Closed-form bounds for a C₂₄H₁₆ hydrocarbon with five hexagons in the Hubbard model

The molecule is C₂₄H₁₆, with the SMILES c1ccc(-c2cccc3cc4ccc5ccccc5c4cc23)cc1. Its 24 carbons, numbered in that order, have one π orbital each, and the 28 bonds are 1–2–…–22, 23–24, 1–24, 4–23, 5–22, 9–22, 11–20 and 14–19. The Hamiltonian is H = −t Σ hᵢⱼ + U Σ nᵢ↑nᵢ↓, where hᵢⱼ = Σσ (c†ᵢσ cⱼσ + h.c.) hops along a bond. Here t = 1 and U = 3, so energies are in units of t.

We bracket E₀, the lowest energy of this finite lattice model with 24 π electrons, from the bond graph and its spectrum. Working figures are rounded, while bounds come from interval arithmetic.

Bounds are rounded outwards (lower ones down, upper ones up), and working figures to the nearest. Gaps and percentages come from the printed bounds.

The graph is bipartite, with the 12 atoms 1, 3, 5, 7, 9, 11, 13, 15, 17, 19, 21 and 23 on one sublattice and 12 on the other, so by Lieb's theorem the ground state has spin 0. Its adjacency matrix A has no zero eigenvalues, and the eigenvalues are ±x, where y = x² solves y¹² − 28y¹¹ + 338y¹⁰ − … + 196 = 0. So x = 2.5134, 2.2896, 2.0299, 1.7514, 1.4847, 1.4142, 1.1909, 1.1155, 1, 0.8647, 0.6817 and 0.4162. Dropping the repulsion gives E₀ ≥ −2Σx ≥ −33.505.

Langer and Mattis's bound splits H − 18 by spin, into two copies of Tσ + 0.75Σsᵢ(nᵢσ − ½), where Tσ is one spin's hopping and sᵢ = 2nᵢ,−σ − 1 = ±1 is conserved. With s the diagonal matrix of those signs, each is at least −½tr√(A² + 0.5625 − 0.75(As + sA)). Changing sign on one sublattice reverses only the last term, so by concavity it can be dropped:
E₀ ≥ 18 − tr√(A² + 0.5625) ≈ 18 − 2(2.6229 + 2.4093 + 2.1640 + 1.9052 + 1.6634 + 1.6008 + 1.4074 + 1.3442 + 1.2500 + 1.1446 + 1.0135 + 0.8577) = −20.7660, and the certified bound is E₀ ≥ −20.767.

Counting closed walks avoids the eigenvalues. From tr A² = 56, Jensen's inequality gives E₀ ≥ 18 − 24√(7/3 + 0.5625) ≥ −22.842. The graph has 28 bonds, 40 two-bond paths, 58 three-bond paths, eight three-armed stars and five 6-cycles, so tr A⁴ = 2×28 + 4×40 = 216 and tr A⁶ = 2×28 + 12×40 + 6×58 + 12×8 + 12×5 = 1040. The Gauss rule with these moments of y = x² has nodes at the roots of 32y² − 201y + 181, 1.0895 and 5.1918, with weights 16.7229 and 7.2771. It can only overestimate √(y + 0.5625), whose fourth derivative is negative, so E₀ ≥ −20.951, which recovers 91% of the 2.075 that Jensen lost.

For upper bounds, let the two spins fill the negative levels of −A with opposite staggered potentials ±Δ. At Δ = 0.8, with ω = √(x² + Δ²), each eigenvalue ±x contributes −x²/ω to the hopping energy and Δ/ω to the total staggered moment.

x | eigenvalues | ω | x²/ω | Δ/ω
2.5134 | 2 | 2.6376 | 2.3950 | 0.3033
2.2896 | 2 | 2.4253 | 2.1615 | 0.3299
2.0299 | 2 | 2.1819 | 1.8885 | 0.3667
1.7514 | 2 | 1.9255 | 1.5930 | 0.4155
1.4847 | 2 | 1.6865 | 1.3070 | 0.4744
1.4142 | 2 | 1.6248 | 1.2309 | 0.4924
1.1909 | 2 | 1.4347 | 0.9885 | 0.5576
1.1155 | 2 | 1.3727 | 0.9065 | 0.5828
1.0000 | 2 | 1.2806 | 0.7809 | 0.6247
0.8647 | 2 | 1.1780 | 0.6347 | 0.6791
0.6817 | 2 | 1.0511 | 0.4421 | 0.7611
0.4162 | 2 | 0.9018 | 0.1921 | 0.8871

The hopping energy is −29.0414, and the moment per atom is m = 0.53955. Each atom's double occupancy is (1 − mᵢ²)/4, and uneven moments only lower the total, so this spin-density wave's repulsion is at most 18(1 − m²) ≈ 12.7599, and E₀ ≤ −16.281. A self-consistent unrestricted determinant reaches −16.321, with |n↑ − n↓| = 0.63 (10), 0.61 (21), 0.60 (8, 12, 13), 0.59 (6, 15), 0.58 (3, 18, 23), 0.57 (1, 7, 17), 0.56 (2, 16, 24), 0.51 (5), 0.48 (4, 20), 0.47 (19, 22) and 0.46 (9, 11, 14) on the atoms in brackets.

The free determinant Φ can also be mixed with Σ(nᵢ↑ − ½)(nᵢ↓ − ½)Φ. Φ's bond orders pᵢⱼ = (sign A)ᵢⱼ run from 0.387 on 4–5 to 0.783 on 12–13. Before rounding, they have Σp⁴ = 4.1682 over all pairs and Σp³ = 6.3899 over bonds. By Wick's theorem the new state has norm² v = (24 + 2×4.1682)/16 = 2.0210, and lies (33.5044 + 2×6.3899)/(4v) = 5.7254 above Φ. This two-state mixture has about −15.5044 + 2.8627 − √(2.8627² + 9v), and gives E₀ ≤ −17.778.

A product of singlets puts the six-electron ground state on the hexagons {1, 2, 3, 4, 23, 24}, {5, 6, 7, 8, 9, 22} and {14, 15, 16, 17, 18, 19} (at most −4.4333 each) and the two-electron one on 10–11, 12–13 and 20–21 (1.5 − √6.25 = −1.0000 each). The other seven bonds average to zero, so E₀ ≤ −16.299.

With the two-state mixture, −20.767 ≤ E₀ ≤ −17.778, a gap of 17% of that state's binding energy from separate atoms. Redoing the closed-form constructions at other U, with Δ retuned (to 0, the free determinant, for U ≤ 2), gives:

U | E₀ ≥ | ≤ spin-density wave | ≤ two-state mixture | ≤ product of singlets | gap to the best of these
0.5 | −30.676 | −30.504 | −30.591 | −27.122 | 0.28%
1 | −28.176 | −27.504 | −27.838 | −24.487 | 1.2%
2 | −24.024 | −21.504 | −22.676 | −19.936 | 5.9%
4 | −18.177 | −12.880 | −13.008 | −13.491 | 35%
8 | −11.779 | −6.841 | 5.631 | −7.560 | 56%
16 | −6.631 | −3.479 | 42.433 | −3.919 | 69%